Zero-point energy of ¹⁹⁷Au³²S from local energies

The ²Π state of ¹⁹⁷Au³²S, not rotating and with electron spin ignored, is modelled in cm⁻¹ on the whole line by

H = −1.569 d²/dx² + V, V = 22650y² − 100y³ + 1100y⁴, y = 1 − e⁻ˣ < 1.

Here x = 1.6(r − 2.209) for a bond length r in Å, and the reduced mass 27.507 u gives the kinetic coefficient K = 1.569. V was fitted to CCSD(T)/def2-TZVPP energies from 2.01 to 2.53 Å (rms error 1 cm⁻¹ about its unrounded minimum) and made to keep a single well outside that range; the rounded numbers define H.

Enclose the lowest eigenvalue E₀, and test the spectroscopic formulas for ¹⁹⁷Au³²S against it. All claims are about this model, not about experiment.

Bounds, including any figure marked "at least", are rounded outwards (lower ones down, upper ones up). Slacks and percentages come from the printed numbers.

Expanding, V = 22650(x² − 1.004x³ + 0.6385x⁴ + …). Perturbation theory then gives levels Y₀₀ + ωₑ(v + ½) − ωₑxₑ(v + ½)², with ωₑ = 2√(1.569·22650) = 377.029707, ωₑxₑ = 1.465150 and Dunham's constant Y₀₀ = 0.029434.

A Morse curve D(y − η)² has levels (2v + 1)√(KD)(1 − η) − K(v + ½)². With D = 22656 and η = 8×10⁻⁶, V minus that curve is about −1.45×10⁻⁶ + 0.3625y − 6y² − 100y³ + 1100y⁴, which is at least −0.017 (lowest at y = 0.088). So

E₀ ≥ √(1.569·22656)·0.999992 − 1.569/4 − 0.017 ≥ 188.129.

For A = d/dx + W(y), H = K A†A + U with U = V − KW² + K(1 − y)dW/dy, so E₀ ≥ min U. A linear W repeats the Morse comparison. A term wy² in W would cancel the −100y³ at w ≈ −0.265, and keeps U bounded below for |w| < √(1100/1.569) = 26.5. Take

W = −0.5022 + 120.175y − 0.26y²,
U ≈ 188.1589 + 0.01376y − 9.14y² − 1.952y³ + 1100y⁴.

U has minima 188.1395 at y = −0.064 and 188.1402 at y = 0.065, so E₀ ≥ 188.139. That removes 20% of the Morse bound's slack. It is still 0.039 under the best upper bound below, 188.1777970. In an uncertified grid solution the discarded K⟨A†A⟩ accounts for 2.1×10⁻⁵ cm⁻¹, and the rest is the mean of U above the bound.

From above, take φ = exp(−119.7x − 120.2e⁻ˣ). Integrating by parts, 240.4⟨yⁿ⁺¹⟩ = (1 − n)⟨yⁿ⟩ + n⟨yⁿ⁻¹⟩, so ⟨y⟩ = 0.004160, ⟨y²⟩ = 0.00415973378, ⟨y³⟩ = 1.7303×10⁻⁵ and ⟨y⁴⟩ = 5.17662×10⁻⁵. The kinetic energy is 1.569·119.7/2, and

E₀ ≤ ⟨H⟩ ≈ 93.9046500 + 94.2179700 − 0.0017303 + 0.0569428, at most 188.177833.

The local energy Hφ/φ ≈ 188.202 − 18.97y² − 100y³ + 1100y⁴ has variance σ² = 0.028363. Also V ≥ 22700y² − 2, which puts E₁ above 560.6. Temple's inequality, E₀ ≥ ⟨H⟩ − σ²/(E₁ − ⟨H⟩), then lowers ⟨H⟩ by 0.028363/(560.6 − 188.177833) ≈ 0.0000762, to E₀ ≥ 188.177756.

Now multiply φ by a polynomial F(y). Any positive ψ gives Barta's bound E₀ ≥ min Hψ/ψ, which is the factorization with W = −ψ′/ψ; a linear program chooses F for it. Temple's bound uses the F of lowest energy (Ritz's). Each slack is the distance below 188.1777970, relative to the anharmonic shift |E₀ − ωₑ/2| = 0.337.

degree ≤ | Barta | slack | Temple | slack | Ritz (upper) | time
0 | 187.97 | 62% | 188.177756 | 0.012% | 188.177833 | 200 ms
2 | 188.127 | 15% | 188.177765 | 0.0095% | 188.177808 | 400 ms
4 | 188.142 | 11% | 188.1777966 | 0.00012% | 188.1777971 | 500 ms
6 | 188.17734 | 0.14% | 188.1777969 | 3.0×10⁻⁵% | 188.1777970 | 800 ms
8 | 188.177774 | 0.0068% | 188.1777969 | 3.0×10⁻⁵% | 188.1777970 | 1.2 s

Barta's certificate for degree ≤ 4 is F = 1 + 0.00232y + 0.014y² + 0.106y³ + 0.023y⁴. Its local energy dips to 188.1427 at y = −0.064 and 188.1427 at y = 0.060, while φ has an rms width of 0.064 in y. Sturm's theorem shows that neither F nor (H − 188.142)(Fφ)/φ has a root with y ≤ 1.

Barta's bound passes Temple's for φ alone at degree 8. For ¹⁹⁷Au³²S the best enclosure is 188.1777969 ≤ E₀ ≤ 188.1777970 cm⁻¹. Hence ωₑ/2 = 188.515 is too high by at least 0.33, ωₑ/2 − ωₑxₑ/4 = 188.1486 is too low by at least 0.029 and ωₑ/2 − ωₑxₑ/4 + Y₀₀ = 188.178000 is too high by at least 0.00020.

Gaps and ratios use the printed bounds unless stated. Intermediate decimals and uncertified values are each rounded from full precision. The final lower bound is the table's at degree 6, and the worked certificates are lower rungs.